Ground state of 22 particles with the Coulomb repulsion 1/r on a sphere under gravity

22 identical classical particles lie on the sphere ρ² + z² = 1, each with the energy U = 10(1 + z) (ρ is the distance from the z axis). Each of the 231 pairs adds v = 1/r, with r the straight-line distance. Enclose the lowest energy E₀ over all configurations.

Bounds are rounded outwards (lower ones down, upper ones up). Gaps come from the printed bounds.

The tangent in r² at r = 1.45 gives v ≥ 1.0344 − 0.16401r² (rounded outwards). All points lie in a ball of squared radius 1, so Σ_pairs r² ≤ 484, while U ≥ 0, and E₀ ≥ 159.

The best of 600 numerical descents (point group Cs), with its particles grouped by place on the meridian, and with distances and energies from the unrounded positions:
particles | ρ | z | azimuths φ (°) | nearest r | ΣU | Σv within
9 | 0.97 to 0.98 | −0.23 to −0.2 | 0 41 79 120 159 201 240 281 319 | 0.57 to 0.61 | 70.2954 | 30.6894
9 | 0.69 to 0.77 | −0.72 to −0.64 | 20 59 100 140 180 220 260 301 340 | 0.49 to 0.51 | 28.0664 | 41.1040
4 | 0.32 to 0.35 | −0.95 to −0.94 | 0 92 180 268 | 0.464 | 2.2282 | 11.6410
Pairs between rows add 76.5363 (1 with 2), 29.5459 (1 with 3), 48.2508 (2 with 3). The total, verified and rounded up, gives E₀ ≤ 338.358.

Let K(x, x′) = Σ_m K_m(s, s′) cos m(φ − φ′), s being the place on the meridian. If each K_m is a positive semidefinite form in a few functions of s, then Σ_ij K, with i = j included, is a sum of squares. Subtracting it and sharing the one-body terms among the pairs gives E₀ ≥ 231 min [v − 2K(x, x′) + W(x) + W(x′)] with W = [U − K(x, x)]/21. With functions adapted to the trial configuration above, a semidefinite program picks K at sampled positions, and the minimum is then bounded rigorously on small cells that cover all positions. Its dual, the relaxed optimum, is a pair distribution that no configuration need have. The table gives its (uncertified) particle count and mean z in zones cut midway between the rows above. Gaps are relative to 22a|v′(a)| = 44.2, with a = 0.498 the median nearest distance.
functions for m = 0, 1, … | relaxed optimum | lower bound | gap | seconds
5 2 1 1 | 4.64 at −0.03, 17.29 at −0.76, 0.07 at −0.93 | 313.2 | 57% | 4.5
6 4 3 2 1 | 8.52 at −0.28, 8.25 at −0.66, 5.23 at −0.91 | 330.24 | 18% | 4.8
8 6 5 4 3 2 1 1 | 8.78 at −0.24, 9.6 at −0.69, 3.62 at −0.94 | 336.38 | 4.5% | 6.4
11 9 8 7 6 5 4 3 2 1 | 8.92 at −0.22, 8.29 at −0.67, 4.79 at −0.92 | 338.068 | 0.66% | 22
13 12 11 10 9 8 7 6 5 4 3 1 1 | 9.09 at −0.22, 8.57 at −0.68, 4.34 at −0.93 | 338.151 | 0.47% | 40

A harmonic costs nothing on a thin ring where its own sum vanishes. On the trial's first row of 9, the unrounded angles give Σ_ij cos m(φ − φ′) = 0.0006, 0.01, 0.0004, 0.13, 0.19, 0.004, 0.06, 0.03, 79.4, 0.08, 0.18, 0.0007 for m = 1 to 12. Of the best kernel's gap of 0.207 (with shares from unrounded values), 19% is the trial's Σ_ij K, led by m = 0 (8%), m = 4 (5%) and m = 5 (4%). Passing from sampled positions to whole cells loses 57%, and the rest is pairs above the minimum.

The number n of particles with z > cos(13π/16) ≈ −0.831 is 18 in the trial and 17.66 in the best kernel's relaxed optimum. Once n is fixed, pairs with two, one or no particles there can have separate minima. For n = 18 a new kernel gives 153 × 1.464104 + 72 × 1.463665 + 6 × 1.461914 ≥ 338.163. One more kernel is made for n = 0 to 17 together and one for n = 19 to 22 together (82 s in all), and each n takes the best bound from any kernel, the earlier ones included:
n | E, at least
0 to 3 | 338.368
4 | 338.346
5 | 338.325
6 | 338.306
7 | 338.287
8 | 338.270
9 | 338.254
10 | 338.239
11 | 338.225
12 | 338.213
13 | 338.201
14 | 338.191
15 | 338.182
16 | 338.174
17 | 338.167
18 | 338.163
19 | 338.180
20 | 338.294
21 to 22 | 338.397
Bounds above 338.358 rule out all but n = 4 to 20 for a ground state. In all, 338.163 ≤ E₀ ≤ 338.358, a gap of 0.44% against the tangent's 406%.